Critical couplings of two, three and many bosons with the attraction e^(−r) + (1/r)e^(−3r)

In the 3D continuum (ħ = 1), N bosons have H = Σ pᵢ²/2 − gΣ v(rᵢⱼ), with v = e^(−r) + (1/r)e^(−3r). Let g(N) be the infimum of the g at which H takes negative values. Bound g(3), and compare with g(2).

Final and intermediate bounds are rounded outwards (lower ones down, upper ones up), with the terms of ⟨v⟩ rounded down and the closing ranges of g inwards. Gaps come from the printed bounds.

1. Reduction to a pair. Since Σ pᵢ² ≥ Σ (pᵢ − pⱼ)²/N, H is at least 2/N of a sum of two-body Hamiltonians with coupling Ng/2. So g(N) ≥ 2g(2)/N. As v ≥ 0, by Birman and Schwinger 1/g(2) is the largest eigenvalue of the s-wave kernel K = √v(r)·min(r, r′)·√v(r′) on r > 0. No eigenvalue is negative, so the largest lies between tr K²/tr K and √(tr K²) ≤ tr K.

2. The trace. tr K = ∫rv dr = 1 + 1/3 = 4/3, so g(2) ≥ 0.75 and g(3) ≥ 2·0.75/3 = 0.5.

3. The trace of the square. tr K² = 2∫vI dr, where I = ∫₀ʳ s²v ds = 19/9 − (2 + 2r + r²)e^(−r) − (1/9 + r/3)e^(−3r). The 1/r terms give ∫Σ c·e^(−ar)dr/r = −Σ c ln a, as Σc = 0. Collecting equal exponents, tr K² = 2(19/9 − 7/4 − 11/18 − 1/18 − (19/9)·ln(3) + 2·ln(4) + (1/9)·ln(6)) ≈ 0.69365. So 1.200 ≤ 1/√(tr K²) ≤ g(2) ≤ tr K/tr K² ≤ 1.923, and g(3) ≥ 2·1.200/3 = 0.8.

4. Three bosons. In exp(−(1/4)(r₁₂ + r₁₃ + r₂₃)), integrating out the third particle gives r₁₂ the density (r²/7 + r³/14 + r⁴/84)e^(−r), so ⟨v⟩ ≥ 0.035714 + 0.026785 + 0.008928 + 0.008928 + 0.002232 + 0.000279 = 0.082866. By parts, the kinetic energy for each pair is (1/4)⟨1/r⟩ = 5/56, and ⟨H⟩ < 0 once g⟨v⟩ exceeds it. So g(3) ≤ (5/56)/0.082866 ≤ 1.078.

5. Many bosons. With all in e^(−0.6r), r₁₂ has the density (0.108r² + 0.1296r³ + 0.05184r⁴)e^(−1.2r), so ⟨v⟩ ≥ 0.020285 + 0.033194 + 0.024141 + 0.006122 + 0.003498 + 0.000999 = 0.088239. The relative kinetic energy is 0.18(N − 1), against gN(N − 1)⟨v⟩/2. So N·g(N) ≤ 0.36/0.088239 ≤ 4.080, while step 1 gives N·g(N) ≥ 2.4.

Result: 0.8 ≤ g(3) ≤ 1.078. Relative to the lower bound on g(2), 1.200, the gaps are 48.2% (trace) and 23.2% (trace of the square). For 1.078 < g < 1.200, three bind and two don't. For 0.68 < g < 0.8, six have negative energy and three don't. Numerically g(2) ≈ 1.252 (uncertified).

Second case. N bosons have H = Σ pᵢ²/2 − gΣ v(rᵢⱼ), with v = e^(−r) + (6/r)e^(−3r).

1. Reduction to a pair. As in the last case.

2. The trace. tr K = ∫rv dr = 1 + 2 = 3, so g(2) ≥ 0.3333 and g(3) ≥ 2·0.3333/3 = 0.2222.

3. The trace of the square. tr K² = 2∫vI dr, where I = ∫₀ʳ s²v ds = 8/3 − (2 + 2r + r²)e^(−r) − (2/3 + 2r)e^(−3r). Collecting equal exponents, tr K² = 2(8/3 − 7/4 − 11/3 − 2 − 16·ln(3) + 12·ln(4) + 4·ln(6)) ≈ 2.9495. So 0.5822 ≤ 1/√(tr K²) ≤ g(2) ≤ tr K/tr K² ≤ 1.018, and g(3) ≥ 2·0.5822/3 = 2911/7500 ≥ 0.3881.

4. Three bosons. In exp(−(1/2)(r₁₂ + r₁₃ + r₂₃)), integrating out the third particle gives r₁₂ the density (8r²/7 + 8r³/7 + 8r⁴/21)e^(−2r), so ⟨v⟩ ≥ 0.08465 + 0.08465 + 0.03762 + 0.27428 + 0.10971 + 0.02194 = 0.61285. By parts, the kinetic energy for each pair is (1/2)⟨1/r⟩ = 5/14, and ⟨H⟩ < 0 once g⟨v⟩ exceeds it. So g(3) ≤ (5/14)/0.61285 ≤ 0.5828.

5. Many bosons. With all in e^(−3r/2), r₁₂ has the density (27r²/16 + 81r³/16 + 81r⁴/16)e^(−3r), so ⟨v⟩ ≥ 0.05273 + 0.11865 + 0.11865 + 0.28125 + 0.28125 + 0.14062 = 0.99315. The relative kinetic energy is (9/8)(N − 1), against gN(N − 1)⟨v⟩/2. So N·g(N) ≤ (9/4)/0.99315 ≤ 2.266, while step 1 gives N·g(N) ≥ 1.1644.

Result: 0.3881 ≤ g(3) ≤ 0.5828. Relative to the lower bound on g(2), 0.5822, the gaps are 61.9% (trace) and 33.4% (trace of the square). As 0.5828 ≥ 0.5822, no window is proved for three. For 0.3777 < g < 0.3881, six have negative energy and three don't. Numerically g(2) ≈ 0.6217 (uncertified).

Third case. N bosons have H = Σ pᵢ²/2 − gΣ v(rᵢⱼ), with v = e^(−r) + (27/r)e^(−3r).

1. Reduction to a pair. As in the last case.

2. The trace. tr K = ∫rv dr = 1 + 9 = 10, so g(2) ≥ 0.1 and g(3) ≥ 2·0.1/3 = 1/15 ≥ 0.0666.

3. The trace of the square. tr K² = 2∫vI dr, where I = ∫₀ʳ s²v ds = 5 − (2 + 2r + r²)e^(−r) − (3 + 9r)e^(−3r). Collecting equal exponents, tr K² = 2(5 − 7/4 − 33/2 − 81/2 − 135·ln(3) + 54·ln(4) + 81·ln(6)) ≈ 35.860. So 0.1669 ≤ 1/√(tr K²) ≤ g(2) ≤ tr K/tr K² ≤ 0.2789, and g(3) ≥ 2·0.1669/3 ≥ 0.1112.

4. Three bosons. In exp(−(r₁₂ + r₁₃ + r₂₃)), integrating out the third particle gives r₁₂ the density (64r²/7 + 128r³/7 + 256r⁴/21)e^(−4r), so ⟨v⟩ ≥ 0.1462 + 0.1755 + 0.0936 + 5.0379 + 2.8788 + 0.8225 = 9.1545. By parts, the kinetic energy for each pair is ⟨1/r⟩ = 10/7, and ⟨H⟩ < 0 once g⟨v⟩ exceeds it. So g(3) ≤ (10/7)/9.1545 ≤ 0.1561.

5. Many bosons. With all in e^(−5r/2), r₁₂ has the density (125r²/16 + 625r³/16 + 3125r⁴/48)e^(−5r), so ⟨v⟩ ≥ 0.072 + 0.180 + 0.200 + 3.295 + 4.119 + 2.574 = 10.44. The relative kinetic energy is (25/8)(N − 1), against gN(N − 1)⟨v⟩/2. So N·g(N) ≤ (25/4)/10.44 ≤ 0.5987, while step 1 gives N·g(N) ≥ 0.3338.

Result: 0.1112 ≤ g(3) ≤ 0.1561. Relative to the lower bound on g(2), 0.1669, the gaps are 53.6% (trace) and 26.9% (trace of the square). For 0.1561 < g < 0.1669, three bind and two don't. For 0.0998 < g < 0.1112, six have negative energy and three don't. Numerically g(2) ≈ 0.1753 (uncertified).